The order of levels in an octic potential in two dimensions

(a) A particle in two dimensions has H = −∇² + V with V = 2r⁸ − 2r⁶ − 4r² (ħ²/2m = 1). Let E(n, ℓ) be the level with n radial nodes and angular momentum ℓ ≥ 0. Place E(1, 1) among the nodeless levels E(0, ℓ).
(b) As in (a), with V = 4r⁸ − 2r⁶ − 4r².

Bounds are rounded outwards (lower ones down, upper ones up). Percentages come from the rounded numbers as printed.

(a) Sector ℓ = 1. Writing ψ = re^(iθ)f(r) makes f a radial function in 4 dimensions, with ∇²f = f″ + 3f′/r and weight r³. Let ξ = P exp(−∫W dr) have one node. States that vanish at ξ's node form a subspace of codimension one, on which Barta's argument works on each side, so E(1, 1) ≥ inf U with U = Hξ/ξ = V + div W − W² + (2WP′ − ∇²P)/P and div W = W′ + 3W/r. W is chosen to cancel the pole, and primes mean d/dr. Take P = r² − 4/5 and W = 3r³/2 + 13r/10. Then
  2WP′ − ∇²P = 6r⁴ + 26r²/5 − 8 = (6r² + 10)(r² − 4/5)
  V + div W − W² = 2r⁸ − 17r⁶/4 − 39r⁴/10 + 331r²/100 + 26/5
  U = 2r⁸ − 17r⁶/4 − 39r⁴/10 + 931r²/100 + 76/5
  U − 76/5 = 2r⁸ − 17r⁶/4 − 39r⁴/10 + 931r²/100 = r²(r² − 5/3)²(2r² + 5/12) + 2r²(r² − 121/60)² + 101r²/5400 ≥ 0
so E(1, 1) ≥ 76/5 = 15.2.

Take φ = r e^(−5r²/2) and the orthogonal χ = (r² − 3/5)φ. Matrix elements are taken as (g, Hh) = ∫(g′h′ + Vgh). Averaging over the normalized φ², ⟨rⁿ⁺²⟩/⟨rⁿ⟩ = (n + 6)/10, so ⟨1/r²⟩ = 5/2, ⟨r²⟩ = 3/5, ⟨r⁴⟩ = 12/25, ⟨r⁶⟩ = 12/25, ⟨r⁸⟩ = 72/125, ⟨r¹⁰⟩ = 504/625 and ⟨r¹²⟩ = 4032/3125. Then
  (φ, Hφ) = ⟨2r⁸ − 2r⁶ + 21r² − 10 + 1/r²⟩ = 144/125 − 24/25 + 63/5 − 10 + 5/2 = 1323/250
  (φ, Hχ) = ⟨2r¹⁰ − 16r⁸/5 + 6r⁶/5 + 21r⁴ − 163r²/5 + 9 − 3/(5r²)⟩ = 1008/625 − 1152/625 + 72/125 + 252/25 − 489/25 + 9 − 3/2 = −2043/1250
  (χ, Hχ) = ⟨2r¹² − 22r¹⁰/5 + 78r⁸/25 + 507r⁶/25 − 276r⁴/5 + 1014r²/25 − 36/5 + 9/(25r²)⟩ = 8064/3125 − 11088/3125 + 5616/3125 + 6084/625 − 3312/125 + 3042/125 − 36/5 + 9/10 = 13149/6250
  ‖χ‖² = ⟨r⁴ − 6r²/5 + 9/25⟩ = 12/25 − 18/25 + 9/25 = 3/25
The Ritz values solve (E − 1323/250)(E − 4383/250) = 1391283/62500, so E(0, 1) ≤ 2853/250 − √((153/25)² + 1391283/62500) < 3.685 and E(1, 1) ≤ 2853/250 + √((153/25)² + 1391283/62500) < 19.140.

Sector ℓ = 3, where ψ = r³f(r) times a harmonic and the weight is r⁷. The state f = e^(−ar²/2) has ⟨rⁿ⁺²⟩/⟨rⁿ⟩ = (n + 8)/(2a), and kinetic energy 4a. So ⟨H⟩ = 4a + 1680/a⁴ − 240/a³ − 16/a, which has a minimum near a = 3.79, and a = 4 gives E(0, 3) ≤ 16 + 105/16 − 15/4 − 4 = 237/16 < 14.813.

Sector ℓ = 4, where ψ = r⁴f(r) times a harmonic and the weight is r⁹. Here H ≥ inf U with U = V + div W − W² and div W = W′ + 9W/r. For W = 9r⁴/8 + 15r/16 + 7/8,
  div W = 117r³/8 + 75/8 + 63/(8r) and W² = 81r⁸/64 + 135r⁵/64 + 63r⁴/32 + 225r²/256 + 105r/64 + 49/64
  U = 47r⁸/64 − 2r⁶ − 135r⁵/64 − 63r⁴/32 + 117r³/8 − 1249r²/256 − 105r/64 + 551/64 + 63/(8r)
  r(U − 615/32) = 47r⁹/64 − 2r⁷ − 135r⁶/64 − 63r⁵/32 + 117r⁴/8 − 1249r³/256 − 105r²/64 − 679r/64 + 63/8 = (r − 1)²[(r − 4/3)²(47r⁵/64 + 329r⁴/96 + 1543r³/192 + 21023r²/1728 + 9765r/1024 + 567/128) + 8635r³/82944 + 2131r²/15552] + 7r³/256 ≥ 0
so E(0, 4) ≥ 615/32 > 19.218.

So E(0, 3) < E(1, 1) < E(0, 4), with 15.200 ≤ E(1, 1) ≤ 19.140, a width of 28% of its numerical height above E(0, 1). Numerically (uncertified), E(1, 1) ≈ 17.2646, E(0, 1) ≈ 3.0813, E(0, 3) ≈ 12.8956 and E(0, 4) ≈ 19.4278.

(b) Sector ℓ = 1. Writing ψ = re^(iθ)f(r) makes f a radial function in 4 dimensions, with ∇²f = f″ + 3f′/r and weight r³. Take P = r² − 5/8 and W = 19r³/10 + 161r/80. Then
  2WP′ − ∇²P = 38r⁴/5 + 161r²/20 − 8 = (38r²/5 + 64/5)(r² − 5/8)
  V + div W − W² = 4r⁸ − 561r⁶/100 − 3059r⁴/400 + 21439r²/6400 + 161/20
  U = 4r⁸ − 561r⁶/100 − 3059r⁴/400 + 70079r²/6400 + 417/20
  U − 417/20 = 4r⁴(r² − 3/2)² + (639/100)r²(r² − 6659/5112)² + 2191r²/20448 ≥ 0
so E(1, 1) ≥ 417/20 = 20.85.

Take φ = r e^(−3r²) and the orthogonal χ = (r² − 1/2)φ. Averaging over the normalized φ², ⟨rⁿ⁺²⟩/⟨rⁿ⟩ = (n + 6)/12, so ⟨1/r²⟩ = 3, ⟨r²⟩ = 1/2, ⟨r⁴⟩ = 1/3, ⟨r⁶⟩ = 5/18, ⟨r⁸⟩ = 5/18, ⟨r¹⁰⟩ = 35/108 and ⟨r¹²⟩ = 35/81. Then
  (φ, Hφ) = ⟨4r⁸ − 2r⁶ + 32r² − 12 + 1/r²⟩ = 10/9 − 5/9 + 16 − 12 + 3 = 68/9
  (φ, Hχ) = ⟨4r¹⁰ − 4r⁸ + r⁶ + 32r⁴ − 40r² + 9 − 1/(2r²)⟩ = 35/27 − 10/9 + 5/18 + 32/3 − 20 + 9 − 3/2 = −37/27
  (χ, Hχ) = ⟨4r¹² − 6r¹⁰ + 3r⁸ + 63r⁶/2 − 68r⁴ + 41r² − 6 + 1/(4r²)⟩ = 140/81 − 35/18 + 5/6 + 35/4 − 68/3 + 41/2 − 6 + 3/4 = 158/81
  ‖χ‖² = ⟨r⁴ − r² + 1/4⟩ = 1/3 − 1/2 + 1/4 = 1/12
The Ritz values solve (E − 68/9)(E − 632/27) = 5476/243, so E(0, 1) ≤ 418/27 − √((214/27)² + 5476/243) < 6.25 and E(1, 1) ≤ 418/27 + √((214/27)² + 5476/243) < 24.73.

Sector ℓ = 3, where ψ = r³f(r) times a harmonic and the weight is r⁷. The state f = e^(−ar²/2) has ⟨rⁿ⁺²⟩/⟨rⁿ⟩ = (n + 8)/(2a), and kinetic energy 4a. So ⟨H⟩ = 4a + 3360/a⁴ − 240/a³ − 16/a, which has a minimum near a = 4.63, and a = 5 gives E(0, 3) ≤ 20 + 672/125 − 48/25 − 16/5 = 2532/125 < 20.26.

Sector ℓ = 4, where ψ = r⁴f(r) times a harmonic and the weight is r⁹. Here H ≥ inf U with U = V + div W − W² and div W = W′ + 9W/r. For W = 7r⁴/5 + 27r/10,
  div W = 91r³/5 + 27 and W² = 49r⁸/25 + 189r⁵/25 + 729r²/100
  U = 51r⁸/25 − 2r⁶ − 189r⁵/25 + 91r³/5 − 1129r²/100 + 27
  U − 26 = (r − 1/2)²[r(r − 7/6)²(51r³/25 + 34r²/5 + 631r/50 + 5243/450) + (17131/10800)(r − 5/4)² + 1267r/64800 + 4309/34560] + (1/8)(r − 3/2)² + 87/1280 ≥ 0
so E(0, 4) ≥ 26.

So E(0, 3) < E(1, 1) < E(0, 4), with 20.85 ≤ E(1, 1) ≤ 24.73, a width of 23% of its numerical height above E(0, 1). Numerically (uncertified), E(1, 1) ≈ 22.830, E(0, 1) ≈ 5.639, E(0, 3) ≈ 18.325 and E(0, 4) ≈ 26.515.